Moment hierarchy for a Kitaev-type model in a field on the square-octagon lattice, K = (1, 1), h = 0.6

Spins 1/2 with Pauli matrices σ = (X, Y, Z) sit on the infinite square-octagon lattice (4.8²). Its 2D cell has eight sites (A1 to A8), and A5(0,1) is A5 shifted by (0,1) cells. Each cell's twelve bonds form two symmetry classes:
class 1, K₁ = 1: x-bonds A1–A8, A2–A5, A3–A4, A6–A7; y-bonds A1–A3, A2–A7, A4–A8, A5–A6 (making squares)
class 2, K₂ = 1: z-bonds A1–A2, A3–A5(0,1), A4–A6(1,1), A7–A8(−1,0) (making dimers)
H = Σ K σᵞᵢσᵞⱼ − h Σ (Xᵢ + Yᵢ + Zᵢ) counts each bond once, with h = 0.6. Here γ is the bond's own axis. Bound the ground-state energy per site, e.

Bounds and proved ranges are rounded outwards (lower ends down, upper ends up), and the levels in the term-by-term sum down. Gaps and percentages come from the printed numbers.

Let k₁, k₂ be the means of ⟨σᵞσᵞ⟩ over each class and m that of ⟨X + Y + Z⟩ over the sites. Then e = k₁ + 0.5 k₂ − 0.6 m. A symmetry that permutes the bonds' axes permutes X, Y and Z with them, by a rotation that includes time reversal if the permutation is odd. One bond is diagonal in Bell states, with levels −1, −1, 1, 1. X + Y + Z is ±√3. Term by term, e ≥ −(3/2) × 1 − 1.0393 = −2.5393.

Any state bounds e from above. These repeat a unit along the given cell vectors, perhaps with commuting or disjoint gates on top, so that interval arithmetic can evaluate them on the infinite lattice.
optimized unit | repeated by | e ≤
eight unentangled spins | (1,0) (0,1) | −0.77 + 10⁻⁶
eight spins with 12 commuting gates exp(−iθSᶻSᶻ), one a bond, in local axes | (1,0) (0,1) | −0.9068
one 16-site cluster | (1,1) (1,−1) | −0.9444
one 16-site cluster joined by three 4-site gates | (1,0) (0,2) | −0.9610

The matrix ⟨P†Q⟩ over any list of operators is positive semidefinite in every state. A ground state averaged over symmetries keeps its energy, so entries can be equated under translations and 16 point operations. Optimizing over the remaining entries, or moments, is a semidefinite program, whose dual certificate is verified in interval arithmetic. The list is centred on A1, with 1 included, and reach is the sum of an operator's sites' distances from the centre, in bonds. For example, with A1, A8, A3, A2 as sites 0 to 3, the matrix's real part includes
P \ Q | X₀ | X₁ | iY₀ | iY₀Z₃ | iZ₀Y₂
X₀ | 1 | k₁ | −⟨Z₀⟩ | −k₂ | k₁
X₁ | k₁ | 1 | 0 | 0 | 0
iY₀ | −⟨Z₀⟩ | 0 | 1 | ⟨Z₀⟩ | 0
iY₀Z₃ | −k₂ | 0 | ⟨Z₀⟩ | 1 | 0
iZ₀Y₂ | k₁ | 0 | 0 | 0 | 1

rung | operators added (how many) | moments | e ≥ | relative gap to −0.9610 | uncertified k₁, k₂, m | seconds
1 | X, Y, Z to reach 1 (12); H's own bond strings to reach 1 (3) | 36 | −1.1115 | 16% | −0.43, −0.44, 0.76 | <0.1
2 | X, Y, Z to reach 2 (27); H's own bond strings to reach 3 (9) | 134 | −1.1053 | 15% | −0.45, −0.45, 0.71 | <0.1
3 | other Pauli strings on bonds to reach 1 (24) | 318 | −1.0432 | 8.6% | −0.44, −0.44, 0.64 | 0.2
4 | products of spins two steps apart to reach 2 (72) | 967 | −1.0358 | 7.8% | −0.45, −0.45, 0.60 | 1
5 | X, Y, Z to reach 3 (51); H's own bond strings to reach 5 (18); three-spin products to reach 2 (81) | 3226 | −1.0166 | 5.8% | −0.42, −0.42, 0.64 | 16
Three-spin products live on connected triples.

Starting from rung 4's −1.0358, each group of operators is either dropped or extended by one shell, and the extensions' gains were used to choose rung 5:
operators | e ≥ if dropped | next reach (how many) | moments | e ≥ if extended
X, Y, Z | −1.0523 | 3 (51) | 1629 | −1.0357
H's own bond strings | −1.0491 | 5 (18) | 1234 | −1.0357
other Pauli strings on bonds | −1.0855 | 3 (72) | 2244 | −1.0244
products of spins two steps apart | −1.0432 | not run | – | –
three-spin products | absent | 2 (81) | 1048 | −1.0250
Dropping other Pauli strings on bonds costs most, 0.0497 or 66% of that rung's gap. Of the extensions that were run, that of other Pauli strings on bonds gains most, 0.0114 or 15% of that rung's gap.

Rung 5 raises the −2.5393 found by hand to −1.0166, with a separate certificate that isn't printed. So −1.0166 ≤ e ≤ −0.9610, which is 0.1910 to 0.2466 below the unentangled state's −0.77. Diagonalizing 16 sites with periods (1,1) (1,−1) gives an uncertified −0.9744. Minimizing and maximizing a mean under rung 4 and e ≤ −0.9610 bounds it too.
symmetry-averaged mean | rung 5, uncertified | best trial state | proved range
k₁ | −0.425 | −0.489 | −0.644 to −0.115
k₂ | −0.418 | −0.199 | −0.799 to 0.055
m | 0.638 | 0.621 | 0.192 to 1.085

At other values of h, rung 4 and a state with commuting gates, its repeating unit and angles chosen afresh for each row, give these bounds, beside the rung's uncertified means:
h | e ≥ | e ≤ | relative gap | k₁ | k₂ | m
0 | −0.8661 | −0.7204 | 20% | −0.58 | −0.58 | 0.00
0.2 | −0.8842 | −0.7384 | 20% | −0.57 | −0.56 | 0.18
0.4 | −0.9398 | −0.7935 | 18% | −0.53 | −0.53 | 0.37
0.8 | −1.1855 | −1.0935 | 8.4% | −0.30 | −0.31 | 0.92
1 | −1.4084 | −1.3631 | 3.3% | −0.05 | −0.06 | 1.33
1.4 | −2.0218 | −2.0107 | 0.55% | 0.17 | 0.17 | 1.63